Weighted Anderson clusters for the spin-(½, 1) Heisenberg comb

Each cell n ∈ ℤ has spins aₙ and bₙ of lengths ½ and 1 (ħ = 1), and

H = Σₙ [aₙ·aₙ₊₁ + aₙ·bₙ].

Bound the ground-state energy per cell, e, by sharing each coupling among its copies in a finite cluster, equally and then optimally.

Gaps and percentage ranges come from the printed, rounded bounds, and the ranges are rounded outwards (lower ends down, upper ends up).

If the translates of K add up to H, then e is at least K's lowest level. All bounds are verified and rounded outwards. On the consecutive sites a₁, b₁, a₂, equal shares give

K = a₁·a₂ + a₁·b₁.

For total spin 1, with a₁ + b₁ of length ½ or 3/2, the matrix is [[−13/12, −√2/3], [−√2/3, 1/12]]. The sectors of K begin at −0.75 for total spin 0 (1 multiplet), −1.25 for 1 (2) and 0.75 for 2 (1). So e ≥ −1.25.

On the consecutive sites a₁, b₁, a₂, b₂, a₃ (written a₁…a₃), equal shares give

K = (1/2) (a₁·a₂ + a₂·a₃ + a₁·b₁ + a₂·b₂).

The sectors of K begin at −1.204 for total spin ½ (6 multiplets), −1.145 for 3/2 (7), −0.565 for 5/2 (4) and 0.75 for 7/2 (1). The lowest is a root of 32λ³ + 32λ² − 12λ − 5. So e ≥ −1.204.

The lowest multiplet has ⟨a₁·a₂⟩ = −0.24 and ⟨a₂·a₃⟩ = −0.40; ⟨a₁·b₁⟩ = −0.96 and ⟨a₂·b₂⟩ = −0.81. To first order, moving part of a positive coupling to a copy with a higher mean raises the level. Optimizing and rounding gives

K = 0.5 a₁·a₂ + 0.5 a₂·a₃ + 0.1 a₁·b₁ + 0.9 a₂·b₂.

The sectors of K begin at −1.172 for total spin ½, −1.139 for 3/2, −1.037 for 5/2 and 0.75 for 7/2. So e ≥ −1.172.

Matrix-product states of bond dimension χ give e ≤ −1.105 (χ = 2), −1.126 (χ = 4), −1.1330 (χ = 8), −1.1341 (χ = 16), −1.1343 (χ = 32) and −1.1344 (χ = 48). For 10 of the 16 clusters tried, picked by their results, the table has the lower bound with equal shares, that level's total spin, and the bound with optimized shares. A gap is the distance to −1.1344 as a fraction of |e| ≈ 1.1344.

cluster | spins | states | equal shares | total spin | gap | optimized | gap | time
a₁b₁a₂ | 3 | 12 | −1.25 | 1 | 10% | −1.25 | 10% | 0.01 s
a₁…b₂ | 4 | 36 | −1.25 | 0 | 10% | −1.25 | 10% | 0.01 s
a₁…a₃ | 5 | 72 | −1.204 | ½ | 6.1% | −1.172 | 3.3% | 0.03 s
a₁…b₃ | 6 | 216 | −1.182 | ½ | 4.2% | −1.162 | 2.4% | 0.03 s
a₁…a₄ | 7 | 432 | −1.177 | 1 | 3.8% | −1.154 | 1.7% | 0.1 s
a₁…b₄ | 8 | 1296 | −1.171 | 0 | 3.2% | −1.153 | 1.6% | 0.2 s
a₁…a₅ | 9 | 2592 | −1.170 | ½ | 3.1% | −1.147 | 1.1% | 0.4 s
b₁…b₅ | 9 | 3888 | −1.171 | 1 | 3.2% | −1.153 | 1.6% | 0.4 s
a₁…b₅ | 10 | 7776 | −1.159 | ½ | 2.2% | −1.145 | 0.93% | 1 s
a₁…a₆ | 11 | 15552 | −1.161 | 1 | 2.3% | −1.1424 | 0.71% | 3 s

So −1.1424 ≤ e ≤ −1.1344. The lower bound comes from the row a₁…a₆, by a separate certificate that is not printed. Optimized, a₁…a₄ already beats the −1.159 of ten spins with equal shares. The cluster b₁…b₅, which cuts a₁·a₂, a₁·b₁ on the left and a₅·a₆ on the right, leaves an optimized gap of 0.0186, which is 1.5 times the 0.0126 of a₁…a₅, which cuts a₀·a₁ on the left and a₅·a₆, a₅·b₅ on the right. On a₁…a₅ optimizing gains 0.023. With the rest kept equal, reweighting aₙ·aₙ₊₁ alone recovers 56% of the unrounded gain; aₙ·bₙ alone, 60% (separate gains need not add up).

On a₁…a₆, the rounded shares below, listed from left to right, prove e ≥ −1.1425. This cluster's −1.1424 in the table above uses the shares before rounding. At the optimum, some state of the lowest level gives all copies of a term one mean. The means are uncertified.

term | copies' means at equal shares | new shares | common mean at the optimum | trial state
aₙ·aₙ₊₁ | −0.23, −0.21, −0.22, −0.22, −0.40 | 0.12, 0.29, 0.34, 0.21, 0.04 | −0.232 | −0.218
aₙ·bₙ | −0.96, −0.92, −0.92, −0.92, −0.81 | 0.04, 0.21, 0.35, 0.29, 0.11 | −0.910 | −0.916

The classical energy is −0.75, so fluctuations deepen it by 51.2 to 52.4%. Linear spin-wave theory gives −1.0844, above [−1.1424, −1.1344].

With coupling J on aₙ·bₙ, the cluster a₁…a₃ has these rounded best shares. The upper bounds use χ ≤ 16.

J | equal-share bound | shares of aₙ·aₙ₊₁ | aₙ·bₙ | e ≥ | e ≤
0.25 | −0.626 | 0.5, 0.5 | 0, 0.25 | −0.588 | −0.541
0.5 | −0.793 | 0.5, 0.5 | 0, 0.5 | −0.75 | −0.707
1.5 | −1.663 | 0.5, 0.5 | 0.25, 1.25 | −1.640 | −1.605
2 | −2.141 | 0.5, 0.5 | 0.25, 1.75 | −2.122 | −2.091